Quantum free energy of scalar vibrations on the pyrochlore lattice at T = 1/8

The infinite pyrochlore lattice has sites A, B, C and D in each cell (r₁,r₂,r₃). The bonds are A–B, A–B(−1,0,0), A–C, A–C(0,−1,0), A–D, A–D(0,0,−1), B–C, B–C(1,−1,0), B–D, B–D(1,0,−1), C–D, C–D(0,1,−1) and their translates, where a bare letter means cell 0. Each site has one displacement u, with mass 1. Bonds have energy ½κ(u − u′)², with κ = 1 on every bond. With ħ and Boltzmann's constant 1, bound W, the excess of the quantum over the classical free energy per mode.

Bounds are rounded outwards (lower ones down, upper ones up), and the gaps between them come from the printed numbers.

W is the mean of g = T ln(sinh y/y), y = 4√x, over the eigenvalues x = ω² of D, the matrix of force constants. As a sum of T ln(1 + x/ν²) over Matsubara frequencies ν, g(x) has derivatives of alternating sign. The largest absolute row sum of D is 12, so x ≤ 12.

Summing the squares in a row of Dᵏ gives the diagonal of D²ᵏ.
D²: 6² + 6×1² = 42; D⁴: 42² + 6×10² + 18×1² = 2382; D⁶: 312² + 6×85² + 18×14² + 6×2² + 42×1² = 144288; D⁸: 2382² + 6×694² + 12×145² + 6×144² + 6×36² + 6×18² + 24×17² + 12×16² + 24×2² + 54×1² = 8960334.

For k = 0, 1, …, the moments mₖ = ⟨xᵏ⟩ begin 1, 6, 42, 312, 2382, 18456, 144288, 1134720. The means of (12 − x)xᵏ begin 6, 30, 192, 1362, 10128, 77184.

A Gauss, Radau or Lobatto rule replaces the spectrum by a few weighted nodes with the same moments up to order K, fixing none, one or both ends of x's range as nodes. The others are the roots of a polynomial that is orthogonal under the weight which vanishes at those ends. The rule integrates a Hermite interpolant of g, whose remainder has one sign, so rules with a node at 0 give lower bounds and the others upper bounds.
K = 1: Lobatto gives (1/2) g(0) + (1/2) g(12), so W ≥ 0.658.
   Gauss gives g(6), so W ≤ 0.853.
K = 2: Radau gives (1/7) g(0) + (6/7) g(7), so W ≥ 0.806.
   Radau gives (6/7) g(5) + (1/7) g(12) ≈ 0.6493 + 0.1881, so W ≤ 0.838.
K = 3: Lobatto gives (7/64) g(0) + (375/448) g(32/5) + (3/56) g(12) ≈ 0 + 0.7441 + 0.0705, so W ≥ 0.814.
   Gauss, from the roots of x² − 10x + 18, gives 0.3110 g(5 − √7) + 0.6890 g(5 + √7) ≈ 0.141 + 0.686, so W ≤ 0.827.
K = 4: Radau, from the roots of x² − 11x + 25, gives (1/25) g(0) + 0.3229 g((11 − √21)/2) + 0.6371 g((11 + √21)/2) ≈ 0 + 0.1817 + 0.6418, so W ≥ 0.8235.
   Radau, from the roots of 7x² − 67x + 111, gives 0.27945 g((67 − √1381)/14) + 0.71103 g((67 + √1381)/14) + (1/105) g(12) ≈ 0.11813 + 0.69572 + 0.01254, so W ≤ 0.8264.
K = 5: Lobatto, from the roots of 37x² − 392x + 829, gives (53/1658) g(0) + 0.3035 g(2.919) + 0.66144 g(7.6755) + (9/2906) g(12) ≈ 0 + 0.16006 + 0.66007 + 0.00408, so W ≥ 0.8242.
   Gauss, from the roots of x³ − 14x² + 55x − 54, gives 0.16632 g(1.4812) + 0.25464 g(4.6093) + 0.57904 g(7.9095) ≈ 0.05389 + 0.18284 + 0.58889, so W ≤ 0.8257.
K = 6: Radau, from the roots of 9x³ − 137x² + 616x − 761, gives (11/761) g(0) + 0.205744 g(2.02880) + 0.2282355 g(5.240628) + 0.5515657 g(7.952795) ≈ 0 + 0.083950 + 0.178289 + 0.562878, so W ≥ 0.82511.
   Radau, from the roots of 159x³ − 2149x² + 8008x − 7365, gives 0.14866276 g(1.3762058) + 0.2503978 g(4.285476) + 0.600328623 g(7.85404164) + (11/18009) g(12) ≈ 0.0455889 + 0.1713190 + 0.6078380 + 0.0008043, so W ≤ 0.82556.

Gaps are relative to the last row's midpoint, W ≈ 0.825, and some odd K are skipped.
K | W ≥ | W ≤ | gap/W
6 | 0.82511 | 0.82556 | 0.055%
7 | 0.82517 | 0.82541 | 0.029%
8 | 0.825302 | 0.825391 | 0.011%
10 | 0.825340 | 0.825362 | 0.0027%
12 | 0.8253492 | 0.8253547 | 0.00067%
14 | 0.8253513 | 0.8253529 | 0.00019%
15 | 0.82535153 | 0.82535236 | 0.00010%
These rules and 16 exact moments took 0.2 s. The Wigner–Kirkwood series begins 2 − 112/15 + 53248/945 − 813056/1575 ≈ −465.3, with growing terms. At K = 8, knowing only x ≤ 24 gives W ≤ 0.825397, and having no ceiling W ≤ 0.825404, which multiply the gap by 1.1 and 1.1.

Doubling the mass of every D changes the moments to 1, 21/4, 135/4, 471/2, 3423/2, …, and K = 15 then gives 0.7497378 ≤ W′ ≤ 0.7497392. The reduced isotopic partition-function ratio r per D has ln r = 4(W − W′)/T, so 2.419594 ≤ ln r ≤ 2.419666, where Bigeleisen and Mayer's first-order formula gives 8.00.